A local average in the hard-core lattice gas on the hexagonal diamond lattice

The infinite hexagonal diamond lattice has sites A, B, C and D in each cell (x,y,z). The bonds are A–B, A–B(−1,0,0), A–B(0,−1,0), A–D(0,0,−1), B–C, C–D, C–D(1,0,0), C–D(0,1,0) and their translates, where a bare letter means cell 0. Each site holds n = 0 or 1 particles. The Boltzmann weight has a factor (1 − nᵢnⱼ) for each bond and (1/3)^nᵢ for each site. Bound ⟨nᵢ⟩ on site A, averaged over the lattice's symmetries, in any periodic Gibbs state.

Bounds are rounded outwards (lower ones down, upper ones up), and the gaps between them come from the printed numbers.

Averaging over lattice symmetries keeps a state Gibbs. In a Gibbs state any finite set of free sites has Boltzmann probabilities given its boundary (the Dobrushin–Lanford–Ruelle equations), but the boundary's distribution is unknown. So any quantity's average lies between its least and greatest conditional mean, and terms that average to zero by symmetry may be added to it first. The tables give these conditional means, with one boundary state for each distinct row of means, and in each ⟨X⟩ is the wanted average. Boundary states that break an exclusion, or leave the free sites no allowed state, cannot occur and are left out.

Let site 0 = A be free, with the boundary 1 = B, 2 = B(−1,0,0), 3 = B(0,−1,0), 4 = D(0,0,−1). Take X = n₀ and Y = (n₁ + n₂ + n₃ + n₄)/4. By symmetry ⟨X⟩ = ⟨Y⟩.
boundary | odds 0:1 | X | Y | X − (1/2)(X − Y) | X − (1/5)(X − Y)
0000 | 3:1 | 1/4 | 0 | 1/8 | 1/5
0001 | 1:0 | 0 | 1/4 | 1/8 | 0.050
0011 | 1:0 | 0 | 1/2 | 0.250 | 0.100
0111 | 1:0 | 0 | 3/4 | 0.375 | 0.150
1111 | 1:0 | 0 | 1 | 0.500 | 1/5
X − (1/2)(X − Y) is least at 0000 and 0001, so ⟨X⟩ ≥ 1/8. X − (1/5)(X − Y) is greatest at 0000 and 1111, so ⟨X⟩ ≤ 1/5.

Let sites 0 = B(−1,0,0) and 1 = A be free, with the boundary 2 = A(−1,0,0), 3 = A(−1,1,0), 4 = C(−1,0,0), 5 = B, 6 = B(0,−1,0), 7 = D(0,0,−1). Take X = (n₀ + n₁)/2, Y = (n₂ + n₃ + n₄ + n₅ + n₆ + n₇)/6, V = (n₀n₇ + n₁n₄)/2 and W = (n₂n₄ + n₃n₄ + n₅n₇ + n₆n₇)/4. By symmetry ⟨X⟩ = ⟨Y⟩ and ⟨V⟩ = ⟨W⟩.
boundary | odds 00:01:10 | X | Y | V | W | X − (3/8)(X − Y) + (1/4)(V − W) | X − (2/11)(X − Y) + (1/11)(V − W)
000000 | 3:1:1 | 1/5 | 0 | 0 | 0 | 1/8 | 9/55
000001 | 3:0:1 | 1/8 | 1/6 | 1/8 | 0 | 0.172 | 0.144
000010 | 3:0:1 | 1/8 | 1/6 | 0 | 0 | 0.141 | 0.133
000011 | 3:0:1 | 1/8 | 1/3 | 1/8 | 1/4 | 0.172 | 0.152
000110 | 3:0:1 | 1/8 | 1/3 | 0 | 0 | 0.203 | 0.163
000111 | 3:0:1 | 1/8 | 1/2 | 1/8 | 1/2 | 0.172 | 0.159
001001 | 1:0:0 | 0 | 1/3 | 0 | 0 | 1/8 | 0.061
001011 | 1:0:0 | 0 | 1/2 | 0 | 1/4 | 1/8 | 0.068
001110 | 1:0:0 | 0 | 1/2 | 0 | 0 | 0.188 | 0.091
001111 | 1:0:0 | 0 | 2/3 | 0 | 1/2 | 1/8 | 0.076
011110 | 1:0:0 | 0 | 2/3 | 0 | 1/4 | 0.188 | 0.098
011111 | 1:0:0 | 0 | 5/6 | 0 | 3/4 | 1/8 | 0.083
110110 | 1:0:0 | 0 | 2/3 | 0 | 0 | 0.250 | 0.121
110111 | 1:0:0 | 0 | 5/6 | 0 | 1/2 | 0.188 | 0.106
111111 | 1:0:0 | 0 | 1 | 0 | 1 | 1/8 | 0.091
X − (3/8)(X − Y) + (1/4)(V − W) is least at 000000, 001001 and four other rows, so ⟨X⟩ ≥ 1/8. X − (2/11)(X − Y) + (1/11)(V − W) is greatest at 000000, so ⟨X⟩ ≤ 9/55.

Using every such identity gives a linear program for the boundary states' probabilities. Each row below adds one set of free sites, which replaces any that it contains. Gaps are relative to |⟨nᵢ⟩|, which is 0.142 at the last row's midpoint.
region added | unknowns | ⟨nᵢ⟩ ≥ | ⟨nᵢ⟩ ≤ | gap | time
each single site | 8 | 0.125 | 0.200 | 53% | <0.01 s
D(0,0,−1), A | 13 | 0.125 | 0.174 | 35% | <0.01 s
B(−1,0,0), A | 37 | 0.125 | 0.149 | 17% | 0.02 s
B(0,−1,0), A(1,−1,0), A | 157 | 0.135 | 0.149 | 9.9% | 0.05 s
B(−1,0,0), C(−1,0,0), A | 288 | 0.137 | 0.149 | 8.5% | 0.1 s
A, B, A(1,0,0), A(0,1,0) | 352 | 0.1387 | 0.1485 | 6.9% | 0.1 s
B(0,−1,0), A(1,−1,0), A, B, A(1,0,0) | 1,440 | 0.1388 | 0.1448 | 4.2% | 6 s
B(0,−1,0), A(1,−1,0), B(1,−1,0), A, B, A(1,0,0) | 782 | 0.1388 | 0.1448 | 4.2% | 0.8 s

In row 5, the range is [0.000, 0.251] from one region and its own symmetries alone, [0.128, 0.159] with identities between single sites and [0.136, 0.149] with those between pairs. The largest shifts, in total variation, that each neighbour alone can cause in a site's distribution sum to as much as 4×1/4 = 1.00, so Dobrushin's criterion does not apply. With the weight (1/3)^(nᵢ) changed to w^(nᵢ), row 5 gives [0.079, 0.081] at w = 1/8, [0.106, 0.110] at w = 1/5, [0.162, 0.185] at w = 1/2 and [0.178, 0.214] at w = 2/3.